A quantum dot of 15 unit cubes in three layers

Layer 1:
· · · ·
· A B C
D E · ·

Layer 2:
· F G ·
· H I J
K L · ·

Layer 3:
· · · ·
· M N ·
· O · ·

Layers are stacked along z, with x to the right and y up the page. Bound the lowest eigenvalue λ of the continuum −∇² in the union of A to O, with ψ = 0 on its surface. How is the kinetic energy shared between the directions?

Bounds, including the ranges in percent, are rounded outwards (lower ones down, upper ones up). Gaps and those ranges come from the printed bounds.

Enlarging the dot lowers λ, so the enclosing 4×3×3 box gives λ ≥ π²(1/16 + 1/9 + 1/9) ≥ 2.810. The ball of the same volume 15, with a radius just under 1.5300, lies lower too (Faber–Krahn), so λ ≥ π²/1.5300² ≥ 4.216. Along a wall-to-wall chord of length ℓ, the kinetic energy is at least π²/ℓ² per unit probability. Summed over the axis-parallel chords through a point, 1/ℓ² is 1/9 + 1/9 + 1/9 = 1/3 in H; 1/9 + 1/9 + 1/4 = 17/36 in A, I and L; 1/9 + 1/4 + 1/4 = 11/18 in E and M; 1/9 + 1/9 + 1 = 11/9 in B; 1/9 + 1/4 + 1 = 49/36 in C, F, J, N and O; 1/4 + 1/4 + 1 = 3/2 in D, G and K. So λ ≥ π²/3 ≥ 3.289.

A plane section, which costs at least its own lowest level (certified separately), can replace two of the chords. Each cube then pays for its section and for the chord normal to it.

normal | sections and their lower bounds | a cheapest cube | λ ≥
x | AEFHLMO 3.26; BGIN 8.10; CJ, DK 12.33 | A: 3.26 + π²/9 | 4.35
y | ABCHIJMN 2.72; DEKLO 4.69; FG 12.33 | H: 2.72 + π²/9 | 3.81
z | FGHIJKL 4.45; ABCDE 8.51; MNO 9.58 | H: 4.45 + π²/9 | 5.54

The inscribed 3×1×2 box ABCHIJ gives λ ≤ 49π²/36 ≤ 13.44. A better trial state mixes the normalized ground states of four boxes, each extended by zero: u₁ on ABHIMN (2×1×3, level 13.44), u₂ on AEHLMO (1×2×3, level 13.44), u₃ on DEKL (2×1×2, level 14.81) and u₄ on FGHI (2×2×1, level 14.81). Where they overlap, (∫uᵢuⱼ, ∫∇uᵢ·∇uⱼ) is (0.360, 2.18) for u₁u₂; (0.429, 2.60) for u₁u₄; (0.291, 1.77) for u₂u₃; (0.136, 0.151) for u₂u₄. These are rounded to the safe side, and ψ = 10u₁ + 10u₂ + 3u₃ + 7u₄ has ∫ψ² ≥ 426.56 and ∫|∇ψ|² ≤ 4474.32, so λ ≤ 10.49.

Hersch's method gives each shared face its own number p, and adds p∫ψ² over that face to the energy on one side and −p∫ψ² on the other, which changes nothing in total. Each cube then separates into intervals with these Robin coefficients at their ends (∞ at walls), and λ is at least the lowest cube's level. The table gives each interval's two coefficients and its ground state, with rounded constants and coordinates measured within the cube, and adds up the exact levels, each rounded down.

cube | x ends: ground state | y | z | level ≥
A | (∞, 1.1): sin(2.06x) | (0.6, ∞): sin(1.88(1−y)) | (∞, −1): z | 4.24 + 3.53 = 7.77
B | (−1.1, 1.5): sinh(1.05(1−x) + 0.87) | (∞, ∞): sin(πy) | (∞, −1.3): sinh(0.978z) | −1.12 + 9.86 − 0.96 = 7.78
C | (−1.5, ∞): sinh(1.29(1−x)) | (∞, ∞): sin(πy) | (∞, −1.1): sinh(0.553z) | −1.66 + 9.86 − 0.31 = 7.89
D | (∞, −1.9): sinh(1.80x) | (∞, ∞): sin(πy) | (∞, −0.6): sin(1.05z) | −3.24 + 9.86 + 1.10 = 7.72
E | (1.9, ∞): sin(2.27(1−x)) | (∞, −0.6): sin(1.05y) | (∞, −0.4): sin(1.26z) | 5.14 + 1.10 + 1.59 = 7.83
F | (∞, −0.3): sin(1.35x) | (−2, ∞): sinh(1.92(1−y)) | (∞, ∞): sin(πz) | 1.82 − 3.67 + 9.86 = 8.01
G | (0.3, ∞): sin(1.74(1−x)) | (−2.3, ∞): sinh(2.25(1−y)) | (∞, ∞): sin(πz) | 3.03 − 5.06 + 9.86 = 7.83
H | (∞, 0.8): sin(1.96x) | (0.7, 2): cos(1.41y − 0.46) | (1, 1.2): cos(1.36z − 0.63) | 3.83 + 2.00 + 1.84 = 7.67
I | (−0.8, 2.5): sinh(0.439(1−x) + 0.18) | (∞, 2.3): sin(2.35y) | (1.3, 1.7): cos(1.54z − 0.70) | −0.20 + 5.50 + 2.36 = 7.66
J | (−2.5, ∞): sinh(2.46(1−x)) | (∞, ∞): sin(πy) | (1.1, ∞): sin(2.06(1−z)) | −6.08 + 9.86 + 4.24 = 8.02
K | (∞, −2.4): sinh(2.36x) | (∞, ∞): sin(πy) | (0.6, ∞): sin(1.88(1−z)) | −5.56 + 9.86 + 3.53 = 7.83
L | (2.4, ∞): sin(2.36(1−x)) | (∞, −0.7): sin(0.921y) | (0.4, 1.2): cos(1.14z − 0.34) | 5.58 + 0.84 + 1.31 = 7.73
M | (∞, 0.9): sin(1.99x) | (1.4, ∞): sin(2.15(1−y)) | (−1.2, ∞): sinh(0.790(1−z)) | 3.97 + 4.61 − 0.63 = 7.95
N | (−0.9, ∞): sin(0.542(1−x)) | (∞, ∞): sin(πy) | (−1.7, ∞): sinh(1.55(1−z)) | 0.29 + 9.86 − 2.42 = 7.73
O | (∞, ∞): sin(πx) | (∞, −1.4): sinh(1.14y) | (−1.2, ∞): sinh(0.790(1−z)) | 9.86 − 1.31 − 0.63 = 7.92

Hence λ ≥ 7.66, set by I, which beats the planes' 5.54. Subdividing tightens this. Each row below uses the optimal p on its grid for the lower bound, and Rayleigh–Ritz with piecewise triquadratic functions for the upper one. Graded parts grow as 1:3:5 from both ends.

parts per side | numbers p | functions | lower | upper | gap/upper | time
1 | 21 | 43 | 7.75 | 9.28 | 16% | 10 ms
2 equal | 264 | 615 | 8.19 | 9.11 | 10% | 60 ms
4 equal | 2496 | 6223 | 8.57 | 9.02 | 5.0% | 0.8 s
4 graded | 2496 | 6223 | 8.68 | 8.99 | 3.4% | 0.9 s
6 graded | 8856 | 22583 | 8.81 | 8.98 | 1.9% | 7.7 s

Let T be the ground state's kinetic energy along one axis. Multiplying that term by t is the same as dividing lengths along the axis by √t, and the new level is at most 8.98 + (t − 1)T.

axis | t | lower | upper | hence
x | 0.64 | 7.36 | 7.62 | T ≤ 4.50
x | 1.44 | 9.81 | 10.15 | T ≥ 1.88
y | 0.64 | 7.14 | 7.38 | T ≤ 5.12
y | 1.44 | 10.07 | 10.44 | T ≥ 2.47
z | 0.64 | 7.81 | 8.09 | T ≤ 3.25
z | 1.44 | 9.45 | 9.78 | T ≥ 1.06

With 8.81 ≤ λ ≤ 8.98, T is 20% to 52% of λ along x (the best trial state has 34.7%), 27% to 59% of λ along y (the best trial state has 42.4%) and 11% to 37% of λ along z (the best trial state has 22.9%).